Moment bounds for a linear bridge between formally t₂g³ and t₂g⁵ ions

The cluster has eight orbitals and 12 electrons, with model parameters in eV:
- ion A: orbitals xz, yz and xy at ε = −6.8, with yz raised by 0.3; U = 5, J = 0.8
- ligand L: orbitals x and y at ε = −8; U = 4, J = 0.8
- ion B: orbitals xz, yz and xy at ε = −11, with yz raised by 0.3; U = 5, J = 0.8
Each atom has Σ εᵢnᵢ + U Σ nᵢ↑nᵢ↓, plus Kanamori's (U − 5J/2)nᵢnⱼ − 2J Sᵢ·Sⱼ + J(c†ᵢ↑c†ᵢ↓cⱼ↓cⱼ↑ + h.c.) for each pair of its orbitals. The hopping −t Σσ (c†ᵢσ cⱼσ + h.c.) has t = 0.6 for A(xz)–L(x), A(yz)–L(y), B(xz)–L(x) and B(yz)–L(y).

E(S) is this finite model's lowest energy with total spin S, measured from −49 eV, the rounded minimum without hopping. Do high-degree operators on single atoms or bilinears between atoms give the better lower bound?

Bounds are rounded outwards (lower ones down, upper ones up). Gaps and percentages come from the printed numbers, and those marked ≤ are rounded up.

Writing n(s) for n electrons with spin s, the interacting atoms have these lowest energies at and near their fillings:
- A: 2(0) at −9.4; 2(1) at −11; 3(1/2) at −9.954; 3(3/2) at −12.3; 4(0) at −5.830; 4(1) at −7.3
- L: 2(0) at −12.8; 2(1) at −14.4; 3(1/2) at −16; 4(0) at −16
- B: 4(0) at −22.630; 4(1) at −24.1; 5(1/2) at −20.7; 6(0) at −14.4

Without hopping, a lowest state has 3(3/2) on A, 4(0) on L and 5(1/2) on B, at −12.3 − 16 − 20.7. With it, numerical eigenvectors give E(0) ≤ 1.2900, E(1) ≤ −0.19808 and E(2) ≤ −0.19583. For certified lower bounds we minimize ⟨H⟩ over symmetric moments that make ⟨X†Y⟩ positive semidefinite for X and Y in one list for the whole cluster, in a state annihilated by Σnᵢ − 12, by the total Sᶻ − S and S⁺, and by operators that lead to an impossible sector. The list always has 1, c, c† and the bilinears within each atom.

One route adds the bilinears between atoms, which gives the D, Q and G conditions. The other makes each interacting atom's density matrix positive, and adds the spin-½ parts of its cubic operators c†cc, with adjoints, in which just one orbital, a hopping one, appears an odd number of times. For example, with A's orbitals numbered in order, the commutator of c₁↑ with that atom's energy is −6.8c₁↑ + 5n₁↓c₁↑ + 2.6n₂↑c₁↑ + 3.4n₂↓c₁↑ − 0.8S⁻₂c₁↓ + 0.8c†₁↓c₂↓c₂↑ + 2.6n₃↑c₁↑ + 3.4n₃↓c₁↑ − 0.8S⁻₃c₁↓ + 0.8c†₁↓c₃↓c₃↑. Sets that were too large or didn't converge for S = 1 are left out.

constraints | moments for each S | seconds | E(1) ≥ | E(2) ≥ | gap/|E(1)|
atomic density matrices | 383, 383 | 0.7 | −0.315 | −0.2197 | 59%
those + cubic | 947, 947 | 5.0 | −0.2106 | −0.19595 | 6.3%
DQG | 678, 678 | 1.6 | −0.2125 | −0.19584 | 7.3%
DQG + atomic density matrices | 803, 803 | 6.4 | −0.19835 | −0.19584 | 0.14%

For the triplet, which hopping takes down to −0.198 eV, the two routes do about equally well. The trial states put the quintet 2.25 meV above the triplet, and the table proves at least 2.24 meV. These are some uncertified optimal moments for S = 1, each rounded on its own, where a hop is Σσ (c†c + h.c.).

mean of | first row | with cubic | DQG | last row | trial state, symmetrized
electrons in A(xz) | 1.000 | 1.022 | 1.045 | 1.016 | 1.015
electrons in A(yz) | 1.000 | 1.011 | 1.018 | 1.013 | 1.013
electrons in A(xy) | 1.068 | 1.008 | 1.074 | 1.000 | 1.000
electrons in L(x) | 1.976 | 1.984 | 1.985 | 1.986 | 1.986
electrons in L(y) | 1.956 | 1.975 | 1.980 | 1.978 | 1.978
electrons in B(xz) | 1.931 | 1.992 | 1.792 | 1.998 | 1.999
electrons in B(yz) | 1.069 | 1.008 | 1.107 | 1.009 | 1.009
electrons in B(xy) | 2.000 | 2.000 | 2.000 | 2.000 | 2.000
spin squared on A | 3.626 | 3.677 | 3.490 | 3.699 | 3.700
spin squared on B | 0.750 | 0.751 | 0.858 | 0.744 | 0.744
hop A(xz)–L(x) | 0.309 | 0.249 | 0.219 | 0.238 | 0.237
hop A(yz)–L(y) | 0.377 | 0.233 | 0.215 | 0.226 | 0.226
hop L(x)–B(xz) | 0.081 | 0.018 | 0.054 | 0.008 | 0.007
hop L(y)–B(yz) | 0.365 | 0.223 | 0.181 | 0.194 | 0.193
spin product of A and B | −1.185 | −1.218 | −1.177 | −1.226 | −1.226

Scaling every hopping changes the comparison as follows.

S | factor | E(S) ≤ | with cubic | gap | DQG | gap
1 | 0.25 | −0.01232 | −0.01277 | 3.7% | −0.0258 | 109%
1 | 0.5 | −0.0493 | −0.0515 | 4.5% | −0.0630 | 28%
1 | 2 | −0.8014 | −0.917 | 14% | −0.8233 | 2.7%
1 | 4 | −3.2400 | −3.862 | 19% | −3.2856 | 1.4%
2 | 0.25 | −0.012311 | −0.012313 | ≤0.02% | −0.012313 | ≤0.02%
2 | 0.5 | −0.049188 | −0.049193 | ≤0.02% | −0.049189 | ≤0.01%
2 | 2 | −0.76901 | −0.7726 | 0.47% | −0.76902 | ≤0.01%
2 | 4 | −2.81871 | −2.8792 | 2.1% | −2.81874 | ≤0.01%